Local energies of the spin-1 XY comb

Each cell n ∈ ℤ has spins aₙ and bₙ of length 1 (ħ = 1), and

H = Σₙ [−aˣₙaˣₙ₊₁ − 0.5 aʸₙaʸₙ₊₁ − 0.25 aˣₙbˣₙ − 0.125 aʸₙbʸₙ].

Bound the ground-state energy per cell, e, by Barta's inequality with Jastrow functions.

Bounds are rounded outwards (lower ones down, upper ones and ⟨H⟩ up), but a fraction's decimal after ≈ is rounded to the nearest. Gaps come from the printed bounds.

No off-diagonal element in the z basis is positive. The ground state is then nonnegative, so for any ψ > 0, e is an average of the local energy Hψ/ψ per cell over configurations, and at least its minimum. For spins of length s and z component m, put ψ = φ Π √binomial(2s, s + m). A step from m to m ± 1 then contributes s ∓ m in place of a square root. A pattern lists the sites in the order a₁, b₁, a₂, … and repeats. In patterns, +, 0 and − are m = 1, 0 and −1.

For φ = 1 the local energy is −0.625 on ++, −0.75 on +0, −0.875 on +−, −1.25 on 0+, −1.75 on ++−+, −1.8125 on +0−+ and −1.875 on +−−+, and a search of all patterns finds nothing lower than −1.875.

For φ = Πₙ u^((aᶻₙ)² + (bᶻₙ)²), lowering aᶻₙ and lowering aᶻₙ₊₁ multiplies φ by u^(−2aᶻₙ − 2aᶻₙ₊₁ + 2); lowering aᶻₙ and raising aᶻₙ₊₁, by u^(−2aᶻₙ + 2aᶻₙ₊₁ + 2); lowering aᶻₙ and lowering bᶻₙ, by u^(−2aᶻₙ − 2bᶻₙ + 2); lowering aᶻₙ and raising bᶻₙ, by u^(−2aᶻₙ + 2bᶻₙ + 2) (with the values before the move).

pattern | local energy | at u = 10/9
++ | −0.625u⁻² | −0.5063
+0 | −0.25 − 0.5u⁻² | −0.6550
+− | −0.875u⁻² | −0.7088
0+ | −0.25 − u² | −1.4846
00 | −1.25u² | −1.5432
+−−+ | −1.875u⁻² | −1.5188
0+00 | −0.125 − 1.125u² | −1.5139

Each piece of the local energy depends on at most three consecutive spins, so a configuration is a path through overlapping words, and the lowest is a cycle. The table shows a few, including the lowest from a search of them all, the pattern 00, so e ≥ −125/81 ≈ −1.5432.

For φ = Πₙ u^((aᶻₙ)²) v^(bᶻₙaᶻₙ₊₁), lowering aᶻₙ and lowering aᶻₙ₊₁ multiplies φ by u^(−2aᶻₙ − 2aᶻₙ₊₁ + 2) v^(−bᶻₙ₋₁ − bᶻₙ); lowering aᶻₙ and raising aᶻₙ₊₁, by u^(−2aᶻₙ + 2aᶻₙ₊₁ + 2) v^(−bᶻₙ₋₁ + bᶻₙ); lowering aᶻₙ and lowering bᶻₙ, by u^(−2aᶻₙ + 1) v^(−bᶻₙ₋₁ − aᶻₙ₊₁); lowering aᶻₙ and raising bᶻₙ, by u^(−2aᶻₙ + 1) v^(−bᶻₙ₋₁ + aᶻₙ₊₁).

pattern | local energy | at u = 23/21, v = 25/24
++ | −0.5u⁻²v⁻² − 0.125u⁻¹v⁻² | −0.4893
+0 | −0.5u⁻² − 0.0625u⁻¹v⁻¹ − 0.1875u⁻¹v | −0.6499
+− | −0.5u⁻²v² − 0.375u⁻¹v² | −0.8238
0+ | −0.0625uv⁻¹ − 0.1875uv − 0.125(u²v⁻² + u²v²) − 0.75u² | −1.4802
00 | −0.25u − u² | −1.4734
++−+ | −1.5u⁻² − 0.25u⁻¹ | −1.4787
++−− | −1.5u⁻²v² − 0.125u⁻¹v² | −1.4807
+0−+ | −1.5u⁻²v⁻¹ − 0.09375u⁻¹v⁻² − 0.1875u⁻¹v⁻¹ − 0.03125u⁻¹ | −1.4722

With words of four spins, the search finds no cycle below the pattern ++−−, so e ≥ −1.4807.

For φ = Πₙ u^(aᶻₙbᶻₙ) v^(aᶻₙaᶻₙ₊₁), lowering aᶻₙ and lowering aᶻₙ₊₁ multiplies φ by u^(−bᶻₙ − bᶻₙ₊₁) v^(−aᶻₙ₋₁ − aᶻₙ − aᶻₙ₊₁ − aᶻₙ₊₂ + 1); lowering aᶻₙ and raising aᶻₙ₊₁, by u^(−bᶻₙ + bᶻₙ₊₁) v^(−aᶻₙ₋₁ + aᶻₙ − aᶻₙ₊₁ + aᶻₙ₊₂ − 1); lowering aᶻₙ and lowering bᶻₙ, by u^(−aᶻₙ − bᶻₙ + 1) v^(−aᶻₙ₋₁ − aᶻₙ₊₁); lowering aᶻₙ and raising bᶻₙ, by u^(aᶻₙ − bᶻₙ − 1) v^(−aᶻₙ₋₁ − aᶻₙ₊₁).

pattern | local energy | at u = 21/22, v = 9/10
++ | −0.5u⁻²v⁻³ − 0.125u⁻¹v⁻² | −0.9144
+0 | −0.5v⁻³ − 0.25v⁻² | −0.9945
+− | −0.375uv⁻² − 0.5u²v⁻³ | −1.0669
0+ | −0.25 − 0.125(u⁻²v + u²v) − 0.75v⁻¹ | −1.3093
00 | −0.1875u⁻¹ − 0.75v⁻¹ − 0.25v − 0.0625u | −1.3144
++00−− | −0.5u⁻²v − 0.5625u⁻¹ − (1/12)u⁻¹v − (1/6)u⁻¹v² − (1/48)u | −1.32305
++0−−0 | −1/12 − 0.25(u⁻² + u) − (13/24)u⁻¹v − (1/12)(u⁻¹v² + v + v²) | −1.3203
+−+−−+−+ | −0.375u − 0.75u²v⁻¹ − 0.25u²v | −1.3223

With words of seven spins, the search finds no cycle below the pattern ++00−−, so e ≥ −1.3231.

A matrix-product state of bond dimension 32 gives e ≤ −1.2704. Each row below optimizes one factor for every product of z components of its type and of even degree. Distances count places in the order above. The factors printed above were simplified, so a row of the same type can do better. A gap is the distance to −1.2704 as a fraction of |e| ≈ 1.2704.

products | factors | e ≥ | gap | some lowest patterns | ⟨H⟩ in ψ | time
one site | 2 | −1.531 | 21% | 00, +−−+ | −1.237 | 0.01 s
pairs, distance ≤ 1 | 4 | −1.477 | 16% | 0+, 00, 0− | −1.241 | 0.03 s
pairs, distance ≤ 2 | 6 | −1.319 | 3.8% | 00, ++0−−0, ++−−00 | −1.2677 | 0.07 s
pairs, distance ≤ 3 | 8 | −1.317 | 3.7% | 00, +0−+0−, +−0+−0 | −1.2684 | 0.4 s
degree ≤ 4, distance ≤ 1 | 6 | −1.477 | 16% | 00, 0−, ++−+ | −1.241 | 0.04 s
degree ≤ 4, distance ≤ 2 | 16 | −1.317 | 3.7% | 00, 0+0−, 000− | −1.2682 | 0.3 s

So local energies and that state give −1.317 ≤ e ≤ −1.2704. The lower bound comes from the optimized factors of the row “pairs, distance ≤ 3”, by a separate certificate that is not printed. For comparison, locally translation-invariant density matrices on five spins give e ≥ −1.2736 (0.5 s), a gap of 0.0032, which is 15 times narrower than the 0.0466 of local energies. Altogether, with those density matrices, −1.2736 ≤ e ≤ −1.2704.